A one-dimensional cluster A₂BC with contact forces

The real line holds two bosons A of mass 1, one particle B of mass 5 and a fixed centre C. H = Σpᵢ²/2mᵢ + Σgᵢⱼδ(xᵢ − xⱼ) over six pairs (ħ = 1), where g(AA) = −1, g(AB) = −1, g(AC) = −1 and g(BC) = −2. Is A₂BC stable, and where is the bottom E of its spectrum?

Decimal bounds, including those on the margin of stability, are rounded outwards (lower ones down, upper ones up). Percentages come from the printed bounds.

A pair of reduced mass μ has the cusp exp(−κ|x|), with κ = −μg: κ(AA) = 1 × 1/2 = 1/2, κ(AB) = 1 × 5/6 = 5/6, κ(AC) = 1 × 1 = 1 and κ(BC) = 2 × 5 = 10. So A₂ is bound at −½ × 1/2 × 1 = −1/4, AB is bound at −½ × 5/6 × 1 = −5/12, AC is bound at −½ × 1 × 1 = −1/2 and BC is bound at −½ × 10 × 2 = −10.

Share each particle's kinetic energy equally among its attractive pairs (three for A, three for B), which then have reduced masses μ(AA) = 3/2, μ(AB) = 5/2, μ(AC) = 3 and μ(BC) = 15. That gives E ≥ −Σμg²/2 = −145/4 = −36.2500.

Barta: E is at least the least Hψ/ψ of any positive ψ. The product ψ of the six cusps cancels every δ, and decays in each gap at the rate a = Σκ of the pairs spanning it. With vᵢ = −∂ᵢ ln ψ/mᵢ, the six orderings up to reflection have
ordering | a | v | Hψ/ψ = −Σ½mv² | probability
AABC | 7/3, 11/3, 12 | −7/3, −4/3, −5/3, 0 | −49/18 − 8/9 − 125/18 = −95/9 | 0.2370
AACB | 7/3, 11/3, 35/3 | −7/3, −4/3, 0, 7/3 | −49/18 − 8/9 − 245/18 = −155/9 | 0.2437
ABAC | 7/3, 37/3, 12 | −7/3, −2, 1/3, 0 | −49/18 − 10 − 1/18 = −115/9 | 0.0704
ABCA | 7/3, 37/3, 7/3 | −7/3, −2, 0, 7/3 | −49/18 − 10 − 49/18 = −139/9 | 0.3623
ACAB | 7/3, 37/3, 35/3 | −7/3, 0, 2/3, 7/3 | −49/18 − 2/9 − 245/18 = −149/9 | 0.0725
BAAC | 35/3, 37/3, 12 | −7/3, −2/3, 1/3, 0 | −245/18 − 2/9 − 1/18 = −125/9 | 0.0141
The least value, in AACB, proves E ≥ −155/9 ≥ −17.2223. The probabilities go as 1/Πa, and averaging with their unrounded values gives E ≤ −239203/16395 ≤ −14.5899.

The v need not be a gradient. Squaring ∂ᵢ + mᵢvᵢ proves E ≥ −max Σ½mv² whenever the separation speeds of two neighbours, before and after their exchange, add up to at least −2g: 2 for AA, 2 for AB, 2 for AC and 4 for BC. The centre C keeps v = 0. The optimum rounds to this, with v reversed and negated in mirror images.
ordering | v | Σ½mv²
AABC | −2.77, −1.77, −1.93, 0 | 14.71515
AACB | −2.46, −1.46, 0, 2.07 | 14.80385
ABAC | −2.63, −2.12, 0.04, 0 | 14.69525
ABCA | −2.31, −2, 0, 2.04 | 14.74885
ACAB | −2.09, 0, 0.54, 2.23 | 14.7621
BAAC | −2.4, −0.91, 0.09, 0 | 14.8181
In ABCA, for instance, AB has 0.31 + 1.69 = 2 with BACA, BC has 2 + 2 = 4 with ACBA and CA has 2.04 − 0.04 = 2 with ABAC. Hence E ≥ −14.8181.

For an upper bound, let the rate in a gap depend freely on the two groups that it separates: a = 2.3 for A–ABC, 11.2 for B–A₂C, 12.7 for C–A₂B, 3.8 for A₂–BC and 12.3 for AB–AC.
ordering | probability | v | Σ½mv² | contacts Σga
AABC | 0.2192 | −2.3, −1.5, −1.78, 0 | 11.69 | −2.3 − 3.8 − 25.4 = −31.5
AACB | 0.2485 | −2.3, −1.5, 0, 2.24 | 16.31 | −2.3 − 3.8 − 22.4 = −28.5
ABAC | 0.0677 | −2.3, −2, −0.4, 0 | 12.73 | −2.3 − 12.3 − 12.7 = −27.3
ABCA | 0.3739 | −2.3, −2, 0, 2.3 | 15.29 | −2.3 − 24.6 − 2.3 = −29.2
ACAB | 0.0768 | −2.3, 0, 1.1, 2.24 | 15.79 | −2.3 − 12.3 − 11.2 = −25.8
BAAC | 0.0139 | −2.24, −1.1, −0.4, 0 | 13.23 | −11.2 − 12.3 − 12.7 = −36.2
The unrounded entries give E ≤ −14.6457, and sums of 3, 8 and 24 such functions, with identical particles told apart and then symmetrized, give −14.6620, −14.6930 and −14.7027 (1.3 s).

Against E ≤ −14.7027, relative gaps are 147% for shared kinetic energy, 17% for Barta and 0.36% for the unrounded v, whose bound is −14.7553 (20 ms). Uncertified, the optimum's multipliers (and the trial state) give probability 0.406 (0.389) to ABCA, 0.251 (0.251) to AACB and 0.183 (0.201) to AABC, the trial state's three likeliest orderings, while ⟨δ⟩ is 1.30 (1.27) for AA, 1.93 (1.89) for AB, 1.99 (1.98) for AC and 10.18 (10.17) for BC.

The same bound on the fragments gives thresholds of at least −11.8183 for A + ABC, −41/4 for A₂ + BC, at least −1.6900 for B + A₂C, at least −1.4497 for C + A₂B and −11/12 for AB + AC. So A₂BC is stable, by at least 2.8844, or about 20% of |E|.